Second-order bounds on the dipole moment μ_z of HAlP⁻

HAlP⁻ is linear, in the order H–Al–P along z. It has Al–H = 1.62 Å and Al–P = 2.09 Å. Ĥ is the Coulomb Hamiltonian of 10 electrons (20 more are frozen) in 9 orbitals: 7σ² 8σ² 9σ² 3π⁴ of Hartree–Fock (RHF) in aug-cc-pVDZ, and the 4 virtual combinations closest to the STO-3G space. Its rounded integrals define a finite-basis problem, not the continuum one. Energies are in Eh, with totals counted from E(RHF) = −583.218 Eh. The Fock levels are 7σ −0.520 (77% on P), 8σ −0.349 (56% on H), 9σ −0.158 (64% on P), 3π −0.077 (74% on P), 4π 0.408 (73% on Al), 10σ 0.434 (49% on Al) and 11σ 0.861 (64% on Al). Percentages are uncertified weights of orbitals on atoms and, below, of vectors in excitations i → a of the RHF determinant (only the largest are listed).

ψ is the lowest of 1436 ¹A₁ states (in C₂v), and A is the dipole moment μ_z, Σqz over all charges q, about the centre of nuclear charge (in D). Operators are projected on these states. Enclose ⟨A⟩ in ψ with a width quadratic in the error of the trial states φ: configuration interaction truncated by excitation rank. A sharp floor under the second level may be used. Bounds are rounded outwards. Widths are taken from the printed bounds; other table entries, intermediate steps and diagnostics use unrounded values.

As exceptions, shares of the width and ratios quoted in the text come from the printed numbers. The bound s on the sine of φ's angle to ψ is rounded up.

The one-electron matrix of A has the rounded eigenvalues −8.33, −4.37 (×2), −2.77, 2.13, 4.29 (×2), 7.94, 13.12, and the frozen electrons add −1.90. Filling the unrounded ones from either end with 5 pairs gives A₋ = −37.4 ≤ A ≤ A₊ = 61.7. The second ¹A₁ level (92% 3π → 4π), rounded down, is β = 0.179. A verified Cholesky factorization of Ĥ − β plus a rank-one term proves that only ψ lies below it (this step needs the whole matrix, and is not timed below). Let E and a be the means in φ, r = (Ĥ − E)φ, σ = ‖r‖ and f = (A − a)φ. By Temple and Eckart, the sine of φ's angle to ψ is at most s = σ/√(σ² + (β − E)²).

For x ⊥ φ, subtracting [Ĥ, |x⟩⟨φ| − |φ⟩⟨x|] from A leaves ⟨A⟩ unchanged since ψ is an eigenstate (the hypervirial theorem). In φ, the mean becomes a′ = a − 2⟨r, x⟩ and the spread ρ = ‖f − Kx‖, where K is Ĥ − E projected off φ. Splitting ψ along and across φ then puts ⟨A⟩ between a′ ∓ 2sρ + s²(A∓ − a′ ∓ 2σ‖x‖), and solving Kx ≈ f removes the term linear in s.

CISDTQ5 has E = −0.0633 and σ = 0.009393, so s = 0.009393/√(0.009393² + 0.2423²) ≈ 0.0388. It has a = −3.017, ‖f‖ = 8.170 and ⟨r, f⟩ = −0.000283. On f, K has mean 0.46916 and root mean square 0.47939, so the best multiple is x = (0.46916/0.47939²) f = 2.04 f, with ρ = 8.170×√(1 − (0.46916/0.47939)²) ≈ 1.68. With x minimizing ρ among m vectors f, Kf, …:
m | ms | ρ | ‖x‖ | a′ | 2sρ | lower | upper
0 | – | 8.17 | 0 | −3.017 | 0.633 | −3.8 | −2.2
1 | 5 | 1.68 | 16.7 | −3.016 | 0.130 | −3.20 | −2.78
2 | 11 | 0.925 | 17.5 | −3.014 | 0.0717 | −3.14 | −2.84
4 | 18 | 0.342 | 17.9 | −3.015 | 0.0265 | −3.10 | −2.89
8 | 27 | 0.0874 | 18.1 | −3.015 | 0.00677 | −3.08 | −2.91
16 | 39 | 0.00194 | 18.1 | −3.015 | 0.000150 | −3.07 | −2.91
32 | 64 | 1.67×10⁻⁷ | 18.1 | −3.015 | 1.29×10⁻⁸ | −3.07 | −2.91

At m = 8 the bounds are −3.015 − 0.00677 − 0.00150×(34.39 + 0.34) and −3.015 + 0.00677 + 0.00150×(64.71 + 0.34). The two terms in ρ are then 8.0% of the width, against 79% at m = 0. The last x is 49% 3π → 4π, 33% 9σ → 10σ and 5.1% 8σ → 10σ, and its largest contributions to a′ − a are 0.00041 (9σ² 3π⁴ → 4π⁴ 10σ 11σ), 0.00029 (8σ² 9σ 3π³ → 4π³ 10σ² 11σ) and 0.00026 (8σ² 9σ² 3π² → 4π² 10σ² 11σ²).

Diagonalization gives −3.014, from which these errors are counted. Each row uses the first m within 15% of its best width (before clipping to A's range), and the last column divides its width by 0.788, the distance from RHF's −3.802 to the uncertified true −3.014 (A₋ or A₊ marks a bound no better than that):
φ | dimension | σ | s | error of a | of the last a′ | width at m = 0 | m used | lower | upper | relative width
RHF | 1 | 0.257 | 0.822 | −0.79 | 0.18 | 94 | 1 | A₋ | 55 | 120
CISD | 78 | 0.0903 | 0.355 | 0.11 | −0.027 | 26 | 4 | −9 | 7 | 20
CISDT | 298 | 0.0719 | 0.288 | −0.13 | −0.0055 | 18 | 4 | −6.4 | 2.9 | 12
CISDTQ | 751 | 0.0239 | 0.0981 | 0.011 | −0.0016 | 4.3 | 8 | −3.4 | −2.3 | 1.4
CISDTQ5 | 1163 | 0.00939 | 0.0388 | −0.0023 | −5.8×10⁻⁵ | 1.6 | 8 | −3.08 | −2.91 | 0.22
CISDTQ56 | 1380 | 0.00276 | 0.0114 | 7.7×10⁻⁵ | −7.9×10⁻⁶ | 0.39 | 16 | −3.019 | −3.006 | 0.016

From CISD to CISDTQ56, s falls 31-fold, the plain width 67-fold and the corrected one 1200-fold. The RHF value, −3.8022, is first excluded by CISDTQ, and CISDTQ56 proves that correlation in this space raises ⟨A⟩ by 0.783 to 0.797 D. ⟨A⟩ is negative, as CISDTQ is the first to prove. Of the uncertified shift, 0.788, changes of occupation (chiefly 8σ −0.022, 9σ −0.032, 3π −0.075, 4π +0.080 and 10σ +0.044) supply 0.511. The other 0.277 is off-diagonal, A_pq times the density matrix, with its largest term from 3π–4π (4×3.63×0.0405 ≈ 0.59).

Changing Al–P from 2.09 Å, with new orbitals, CISDTQ56 gives:
Al–P | RHF | range | s | m | ρ | a′ | lower | upper
1.80 Å | −3.22 | [−35, 55.6] | 0.0064 | 16 | 0.00093 | −2.6867 | −2.6881 | −2.6843
2.40 Å | −4.45 | [−41, 69] | 0.018 | 16 | 0.0035 | −3.397 | −3.409 | −3.375
2.80 Å | −5.12 | [−46, 80] | 0.016 | 16 | 0.0098 | −4.120 | −4.131 | −4.100
3.30 Å | −5.95 | [−53, 94] | 0.0038 | 32 | 9.3×10⁻⁵ | −5.4361 | −5.4368 | −5.4347

So ⟨A⟩ falls at each step from 1.80 Å to 3.30 Å.